One electron on the bare nuclei of C₄H₈O₂ (SMILES OCC1COC1)

The 14 nuclei of C₄H₈O₂ are fixed by this idealized Z-matrix, in bohr and degrees:
O1
C2 O1 2.7
C3 C2 2.85 O1 108.5
C4 C3 2.9 C2 115 O1 −172
O5 C4 2.75 C3 91.5 C2 106
C6 O5 2.75 C4 90.5 C3 10
H7 O1 1.85 C2 107 C3 179
H8 C2 2.05 O1 108 H7 −61
H9 C2 2.05 O1 108.5 H7 57
H10 C3 2.05 C2 112.5 O1 57
H11 C4 2.05 C3 115.5 C2 −140
H12 C4 2.05 C3 116.5 C2 −10
H13 C6 2.05 C3 115.5 C2 141
H14 C6 2.05 C3 116.5 C2 10
One nonrelativistic electron in ℝ³ has H = −½Δ − Σ Zᵢ/rᵢ in atomic units. We enclose the deepest levels of this ion, C₄H₈O₂⁴⁷⁺.

Bounds are rounded outwards (lower ones down, upper ones up). Percentages come from the printed numbers.

Near a nucleus Z, the other 13 attract by Φ + U₁ + U₂ + …, where the multipole Uₗ has the angular mean square (Mₗrˡ)²/(2l+1), so M₁ is the field. Its 1s level should be near e = −Z²/2 − Φ. Distances are shown rounded, but all sums use them unrounded.
O1: Φ = 6/2.7 + 6/4.51 + 6/7.15 + 8/7.83 + 6/5.88 + 1/1.85 + 1/3.86 + 1/3.87 + 1/5.003 + 1/8.64 + 1/7.72 + 1/7.09 + 1/5.59 ≈ 8.259, so e ≈ −40.259. The fields, 0.82 from C2, 0.30 from C3, 0.29 from H7, 0.17 from C6 and 9 more, combine to M₁ = 1.49; M₂ = 0.395 and M₃ = 0.167.
C2: Φ = 8/2.7 + 6/2.85 + 2×6/4.85 + 8/5.97 + 1/3.69 + 2×1/2.05 + 1/4.10 + 1/6.50 + 1/5.09 + 1/6.51 + 1/5.10 ≈ 11.073, so e ≈ −29.073. The fields, 1.1 from O1, 0.74 from C3, 0.26 from C4, 0.25 from C6 and 9 more, combine to M₁ = 1.17; M₂ = 0.350 and M₃ = 0.276.
C3: Φ = 8/4.51 + 6/2.85 + 6/2.9 + 8/4.05 + 6/2.90 + 1/6.10 + 1/4.06 + 1/4.09 + 1/2.05 + 2×1/4.21 + 2×1/4.23 ≈ 12.089, so e ≈ −30.089. The fields, 0.74 from C2, 0.72 from C6, 0.71 from C4, 0.49 from O5 and 9 more, combine to M₁ = 1.08; M₂ = 0.341 and M₃ = 0.241.
C4: Φ = 8/7.15 + 6/4.85 + 6/2.9 + 8/2.75 + 6/3.91 + 1/8.50 + 1/5.49 + 1/5.28 + 1/4.15 + 2×1/2.05 + 1/5.16 + 1/5.51 ≈ 10.951, so e ≈ −28.951. The fields, 1.1 from O5, 0.71 from C3, 0.39 from C6, 0.26 from C2 and 9 more, combine to M₁ = 1.70; M₂ = 0.304 and M₃ = 0.247.
O5: Φ = 8/7.83 + 6/5.97 + 6/4.05 + 2×6/2.75 + 1/9.22 + 1/7.28 + 1/5.81 + 1/5.57 + 1/3.97 + 1/4.01 + 1/3.96 + 1/4.000 ≈ 9.475, so e ≈ −41.475. The fields, 0.79 from C4, 0.79 from C6, 0.37 from C3, 0.17 from C2 and 9 more, combine to M₁ = 1.94; M₂ = 0.368 and M₃ = 0.148.
C6: Φ = 8/5.88 + 6/4.85 + 6/2.90 + 6/3.91 + 8/2.75 + 1/7.48 + 1/6.59 + 1/5.19 + 1/4.17 + 1/5.17 + 1/5.52 + 2×1/2.05 ≈ 11.182, so e ≈ −29.182. The fields, 1.1 from O5, 0.72 from C3, 0.39 from C4, 0.25 from C2 and 9 more, combine to M₁ = 1.64; M₂ = 0.298 and M₃ = 0.247.

Cutting space into disjoint balls and their exterior, with Neumann conditions, lowers every level. For a nucleus alone in a ball of radius d, the slopes of hydrogen's regular s and p solutions at Zd give floors, in units of Z²: O (d = 0.7) has its first two levels above −0.503×64 and −0.181×64; C (d = 0.9) has its first two levels above −0.504×36 and −0.183×36; H (d = 0.5) has no level under −3.056. In C3's ball the others attract by at most Σ Z/(distance − 0.9) ≈ 8/3.61 + 6/1.95 + 6/2 + 8/3.15 + 6/1.996 + 1/5.20 + 1/3.16 + 1/3.19 + 1/1.15 + 2×1/3.31 + 2×1/3.33, which rounds up to 16.8. The exterior's potential is harmonic, so it is lowest on some ball's surface. For each ball, here are that attraction, the floors under its first two levels, and the floor under the potential on its surface.
ball | others | first | second | surface
O1 | 10.2 | −42.4 | −21.8 | −21.7
C2 | 15.4 | −33.6 | −22.0 | −22.1
C3 | 16.8 | −35.0 | −23.4 | −23.5
C4 | 15.2 | −33.4 | −21.8 | −21.9
O5 | 11.8 | −44.0 | −23.4 | −23.3
C6 | 15.6 | −33.8 | −22.2 | −22.3
H10 (the worst H) | 13.7 | −16.8 | – | −15.7
So at most 6 levels lie under ρ = −23.5, set by C3's surface, and the ground energy is at least −44, against −1152 for the united atom.

With that count, Temple's lower bound lies about σ²/(−23.5 − e) under the energy of a trial function with variance σ². A plain 1s has σ² ≈ M₁²/Z² + 9M₂²/2Z⁴ + 45M₃²/Z⁶. The factor 1 + Σ Uₗ(1/(lZ²) + r/((l+1)Z)), over l ≤ L, cancels those multipoles and gains about 9M₁²/4Z⁴ + 15M₂²/2Z⁶ + 525M₃²/8Z⁸.
O1: σ² ≈ 1.49²/64 + 0.395²/910 + 0.167²/5825 ≈ 0.035, and with every remainder bounded it is at most 0.035, costing 0.035/16.8 = 0.0021. Polarizing gains 0.0012 + 4.5×10⁻⁶ + 1.1×10⁻⁷, and leaves σ² ≤ 0.00025, 1.9×10⁻⁵, 1.3×10⁻⁵ for L = 1, 2, 3.
C2: σ² ≈ 1.17²/36 + 0.350²/288 + 0.276²/1037 ≈ 0.039, and with every remainder bounded it is at most 0.040, costing 0.040/5.57 = 0.0072. Polarizing gains 0.0024 + 2.0×10⁻⁵ + 3.0×10⁻⁶, and leaves σ² ≤ 0.00060, 0.00016, 6.5×10⁻⁵ for L = 1, 2, 3.
C3: σ² ≈ 1.08²/36 + 0.341²/288 + 0.241²/1037 ≈ 0.033, and with every remainder bounded it is at most 0.034, costing 0.034/6.59 = 0.0052. Polarizing gains 0.0020 + 1.9×10⁻⁵ + 2.3×10⁻⁶, and leaves σ² ≤ 0.00051, 0.00011, 4.1×10⁻⁵ for L = 1, 2, 3.
C4: σ² ≈ 1.70²/36 + 0.304²/288 + 0.247²/1037 ≈ 0.081, and with every remainder bounded it is at most 0.082, costing 0.082/5.45 = 0.015. Polarizing gains 0.0050 + 1.5×10⁻⁵ + 2.4×10⁻⁶, and leaves σ² ≤ 0.00089, 0.00030, 0.00023 for L = 1, 2, 3.
O5: σ² ≈ 1.94²/64 + 0.368²/910 + 0.148²/5825 ≈ 0.059, and with every remainder bounded it is at most 0.059, costing 0.059/18.0 = 0.0033. Polarizing gains 0.0021 + 3.9×10⁻⁶ + 8.6×10⁻⁸, and leaves σ² ≤ 0.00025, 3.7×10⁻⁵, 3.2×10⁻⁵ for L = 1, 2, 3.
C6: σ² ≈ 1.64²/36 + 0.298²/288 + 0.247²/1037 ≈ 0.075, and with every remainder bounded it is at most 0.076, costing 0.076/5.68 = 0.013. Polarizing gains 0.0047 + 1.4×10⁻⁵ + 2.4×10⁻⁶, and leaves σ² ≤ 0.00079, 0.00027, 0.00020 for L = 1, 2, 3.

Lehmann's method treats the 6 functions together: if (H−λ)(H−ρ) is negative on the span of m of them, m levels lie between λ and ρ. Terms between sites are bounded by Cauchy–Schwarz. This and Ritz's upper bounds take 0.9 s of interval arithmetic. The table has each level's enclosure without polarization, its widths before rounding as L grows, and the best enclosure.
level | near | L=0 | widths at L=1, 2, 3 | best | width/Φ
1 | O5 | [−41.4788, −41.4754] | 1×10⁻⁵, 2×10⁻⁶, 2×10⁻⁶ | [−41.477535, −41.477533] | 2×10⁻⁵%
2 | O1 | [−40.2608, −40.2586] | 1×10⁻⁵, 1×10⁻⁶, 6×10⁻⁷ | [−40.2598716, −40.2598708] | 1×10⁻⁵%
3 | C3 | [−30.0938, −30.0887] | 8×10⁻⁵, 2×10⁻⁵, 6×10⁻⁶ | [−30.090786, −30.090779] | 6×10⁻⁵%
4 | C6 | [−29.196, −29.181] | 0.0001, 4×10⁻⁵, 3×10⁻⁵ | [−29.18659, −29.18655] | 0.0004%
5 | C2 | [−29.0798, −29.0727] | 0.0001, 3×10⁻⁵, 1×10⁻⁵ | [−29.07520, −29.07517] | 0.0003%
6 | C4 | [−28.967, −28.951] | 0.0002, 5×10⁻⁵, 4×10⁻⁵ | [−28.95636, −28.95632] | 0.0004%

The O levels spread over at least 1.21, from O5 up to O1. The C levels spread over at least 1.13, from C3 up to C4. To more digits C4's e is in [−28.9512389, −28.9512388], so level 6 lies between 0.00508 and 0.00513 below it. The balls' −44 was 6.1% too low.